The one-dimensional soft-Coulomb model of H₃

Three electrons on a continuous line repel by w(r) = 1/√(r² + 2.25), in atomic units. Fixed nuclei of charges 1, 1 and 1 at x = −2.5, 0 and 2.5 attract each with v(x) = −1/√((x + 2.5)² + 2.25) − 1/√(x² + 2.25) − 1/√((x − 2.5)² + 2.25). E is the lowest doublet, and E′ the lowest quartet. Nuclear repulsion is not included.

Bounds, including those on v, orbital energies and Onsager's cost, are rounded outwards (lower ones down, upper ones up). Gaps and the percentage recovered come from the printed numbers.

Cutting the line at ±18 with Neumann conditions can only lower E, and v ≥ −0.169 outside. With one, two or three electrons out there, their repulsion dropped and the rest bounded as below, the energy is at least −2.013 − 0.169 = −2.182, −1.220 − 2 × 0.169 = −1.558 or −3 × 0.169 = −0.507. So a lower bound for |x| < 18 holds on the whole line, up to −2.182.

At the nuclei, v(0) = −1/√8.5 − 2/3 − 1/√8.5 = −1.353 and v(2.5) = −1/√27.25 − 1/√8.5 − 2/3 = −1.201. Inside the cuts, orbitals 1 to 5 have energies of at least −1.220, −0.990, −0.755, −0.539, −0.403. Dropping w gives E ≥ −2 × 1.220 − 0.990 = −3.430.

Onsager: w is positive definite, so the three electrons with countercharges 0.9, 0.8 and 0.9 at −2.5, 0 and 2.5 have energy ≥ 0, self-terms included. In place of their repulsion, v becomes −0.1/√((x + 2.5)² + 2.25) − 0.2/√(x² + 2.25) − 0.1/√((x − 2.5)² + 2.25), at a cost of ½(3 + 0.9² + 0.8² + 0.9²)w(0) + 1.44w(2.5) + 0.81w(5) ≤ 2.403. The new levels inside the cuts give E ≥ −2 × 0.143 − 0.062 − 2.403 = −2.751, recovering 64% of w's effect (about 1.06).

A preliminary trial state gives E ≤ −2.36. Bazley's inequality w ≥ P[P(w + c)⁻¹P]⁻¹P − c holds for any projection P and shift c > 0. If P keeps the orbital products with energy under the cutoff −2.36 + 3c, all others stay at or above −2.36, and a finite matrix gives the bound. Projected singly, the pairs in the orbitals (1,1,2), even or odd under exchange, would trade means for harmonic means:
pair | number | ⟨w⟩ | 1/⟨1/(w + 0.02)⟩ − 0.02
(1,1) even | 1 | 0.473 | 0.422
(1,2) odd | 1.5 | 0.390 − 0.086 ≈ 0.304 | 0.273
(1,2) even | 0.5 | 0.390 + 0.086 ≈ 0.476 | 0.425
First order is about −3.430 + 0.473 + 1.5 × 0.304 + 0.5 × 0.476 ≈ −2.263. The cutoff −2.3 keeps 38 doublets and gives −2.374. The best trial state's main configurations in the first eight orbitals have these uncertified weights.
orbitals | energy | in that matrix's lowest state | in the best trial state
(1,1,2) | −2 × 1.220 − 0.990 = −3.430 | 0.7822 | 0.7686
(1,2,3) | −1.220 − 0.990 − 0.755 = −2.965 | 0.1319 | 0.1372
(1,1,4) | −2 × 1.220 − 0.539 = −2.979 | 0.0775 | 0.0816
(1,3,4) | −1.220 − 0.755 − 0.539 = −2.514 | 0.0038 | 0.0048
(2,3,3) | −0.990 − 2 × 0.755 = −2.500 | 0.0017 | 0.0018
(2,2,4) | −2 × 0.990 − 0.539 = −2.519 | 0.0015 | 0.0018
(1,2,5) | −1.220 − 0.990 − 0.403 = −2.613 | 0.0012 | 0.0013
all others | – | 0.0002 | 0.0029

Rayleigh–Ritz with walls at ±18 gives upper bounds, and gaps are relative to w's effect, 1.06.
c | cutoff | Neumann states | lower | upper | gap | time
0.02 | −2.3 | 38 | −2.3736 | −2.3659 | 0.73% | 60 ms
0.15 | −1.91 | 104 | −2.3702 | −2.3679 | 0.22% | 70 ms
0.3 | −1.46 | 262 | −2.36934 | −2.36856 | 0.074% | 0.13 s
0.7 | −0.26 | 1340 | −2.36891 | −2.36878 | 0.012% | 1.3 s
At the fixed cutoff −1.46, c = 0.015 gives −2.37002, c = 0.15 gives −2.36958, c = 0.3 gives −2.36934 and c = 0.33 gives only the omitted states' −1.46 − 3 × 0.33 = −2.45. Altogether −2.36891 ≤ E ≤ −2.36878.

The same method encloses the other state.
state | bound without w (inside the cuts) | main orbitals and weight | lower | upper | minus E
lowest quartet | −2.965 | (1,2,3), 83% | −2.161366 | −2.161310 | [0.207414, 0.207600]

Moving the three nuclei gives:
spacings | nuclear repulsion | that plus E | E′ − E
1.5, 1.5 | 2w(1.5) + w(3) = 1.2410 | [−1.41714, −1.41661] | [0.35266, 0.35346]
2, 2 | 2w(2) + w(4) = 1.0341 | [−1.47420, −1.47381] | [0.27617, 0.27679]
2.5, 2.5 | 2w(2.5) + w(5) = 0.8775596 | [−1.49136, −1.49122] | [0.207414, 0.207600]
3, 3 | 2w(3) + w(6) = 0.7580 | [−1.48756, −1.48702] | [0.14829, 0.14915]
4, 4 | 2w(4) + w(8) = 0.5910 | [−1.45890, −1.45867] | [0.06472, 0.06511]
So along this path the total has a local minimum between (2, 2) and (3, 3).